Seven quantum particles joined as a network of 10 bonds: bounds from springs

Seven distinguishable particles of mass 1, except that number 2 has mass 2, move in the two-dimensional continuum at zero total momentum. They are bonded along 13, 14, 15, 16, 23, 24, 27, 34, 45, 56, and H = Σpᵢ²/2mᵢ + Σ_bonds v(r), with ħ = 1. Bound the ground-state energy E for v = −1/r and v = r⁴.

Bounds are rounded outwards (lower ones down, upper ones up), and the constants in their formulas in the safe direction. Percentages come from the printed numbers.

If the kinetic energy is at least Σap², with each p conjugate to its bond, then E is at least the sum of the lowest levels e(a) of ap² + v. The naive split divides each particle's 1/2m equally among its bonds. Any springs kr²/2 on the bonds give a split that wastes nothing: if their ground state has ⟨r²⟩ = D on a bond, then a = kD²/2 and p = Σₗ⟨rₗ·r⟩pₗ/⟨r²⟩ (optimized Hall–Post). In the tables D, a and e are rounded down in turn, and sums count each bond of a row. For k = 1 the normal modes' z = ω² solve (z − 5)(z² − 4z + 2)(2z³ − 19z² + 53z − 44) = 0, and are 0.586, 1.56, 2.69, 3.41, 5, 5.25, so Σω = ΣD ≈ 10.03.
bonds | naive a | D | a
13 | 1/8 + 1/6 = 7/24 | 1.01031 | 0.51036
14 | 1/8 + 1/8 = 1/4 | 0.92526 | 0.42805
15 | 1/8 + 1/6 = 7/24 | 0.96207 | 0.46278
16 | 1/8 + 1/4 = 3/8 | 1.07362 | 0.57632
23 | 1/12 + 1/6 = 1/4 | 0.91486 | 0.41848
24 | 1/12 + 1/8 = 5/24 | 0.88328 | 0.39009
27 | 1/12 + 1/2 = 7/12 | 1.18900 | 0.70686
34 | 1/6 + 1/8 = 7/24 | 0.96207 | 0.46278
45 | 1/8 + 1/6 = 7/24 | 1.01031 | 0.51036
56 | 1/6 + 1/4 = 5/12 | 1.09824 | 0.60306

For v = −1/r, scaling gives e(a) = −1/a. The best springs obey k ∝ 1/D^(3/2), solved by iteration (0.06 s) and rounded.
bond | naive e | e at k = 1 | tuned k | D | a | e
13 | −3.429 | −1.960 | 0.7 | 1.1745 | 0.4828 | −2.072
14 | −4.000 | −2.337 | 0.81 | 1.0655 | 0.4597 | −2.176
15 | −3.429 | −2.161 | 0.68 | 1.2001 | 0.4896 | −2.043
16 | −2.667 | −1.736 | 0.49 | 1.4864 | 0.5412 | −1.848
23 | −4.000 | −2.390 | 0.93 | 0.9733 | 0.4405 | −2.271
24 | −4.800 | −2.564 | 1 | 0.9267 | 0.4293 | −2.330
27 | −1.715 | −1.415 | 0.26 | 2.2787 | 0.6750 | −1.482
34 | −3.429 | −2.161 | 0.82 | 1.0601 | 0.4607 | −2.171
45 | −3.429 | −1.960 | 0.66 | 1.2240 | 0.4943 | −2.024
56 | −2.400 | −1.659 | 0.47 | 1.5401 | 0.5573 | −1.795
Summing over bonds gives E ≥ −33.298 (naive), −20.343 (k = 1) and −20.212 (tuned k). Parabolas α + 1.57 kr²/2 that touch v lie above it, so envelope theory gives Σα + Σω ≤ −15.143 + 8.056 × √1.57, and E ≤ −5.048. A Gaussian with variances sD has ⟨H⟩ ≤ 2.0139/s − 11.305/√s, so E ≤ −15.865 at s = 0.127. Write it as exp(−ρ²/4s). Any function of this hyperradius ρ sees at most −0.67130∇² − 36.653/ρ in 12 dimensions, the operator that reproduces those terms, so E ≤ −16.539.
Thus −20.212 ≤ E ≤ −16.539. Relative to the best upper bound, the three splits fall short by 101%, 23% and 22%, and the envelope misses by 69%. Tuning the springs closes 3% of the gap left at k = 1.

For v = r⁴, scaling gives e(a) ≥ 2.34482 a^(2/3). The best springs obey k ∝ D, solved by iteration (0.06 s) and rounded.
bond | naive e | e at k = 1 | tuned k | D | a | e
13 | 1.031 | 1.49747 | 0.9 | 1.07627 | 0.52126 | 1.51872
14 | 0.930 | 1.33180 | 0.84 | 0.99527 | 0.41603 | 1.30675
15 | 1.031 | 1.40289 | 0.86 | 1.02201 | 0.44913 | 1.37517
16 | 1.219 | 1.62387 | 0.94 | 1.11511 | 0.58443 | 1.63907
23 | 0.930 | 1.31187 | 0.83 | 0.99745 | 0.41288 | 1.30014
24 | 0.824 | 1.25185 | 0.81 | 0.96828 | 0.37971 | 1.22954
27 | 1.637 | 1.86065 | 1 | 1.19250 | 0.71102 | 1.86794
34 | 1.031 | 1.40289 | 0.87 | 1.03616 | 0.46702 | 1.41145
45 | 1.031 | 1.49747 | 0.9 | 1.07370 | 0.51877 | 1.51388
56 | 1.308 | 1.67372 | 0.95 | 1.13684 | 0.61389 | 1.69370
Summing over bonds gives E ≥ 10.972 (naive), 14.85448 (k = 1) and 14.85636 (tuned k). Parabolas α + 2.83 kr²/2 that touch v lie below it, so envelope theory gives Σα + Σω ≥ −3.982 + 9.484 × √2.83, and E ≥ 11.972. A Gaussian with variances sD has ⟨H⟩ ≤ 2.3711/s + 90.484 s², so E ≤ 15.087 at s = 0.236. Functions of its hyperradius see at most −0.79037∇² + 0.53860 ρ⁴ in 12 dimensions, so E ≤ 15.017.
Thus 14.85636 ≤ E ≤ 15.017. Relative to the best upper bound, the three splits fall short by 27%, 1.1% and 1.1%, and the envelope misses by 20%. Tuning the springs closes 1% of the gap left at k = 1.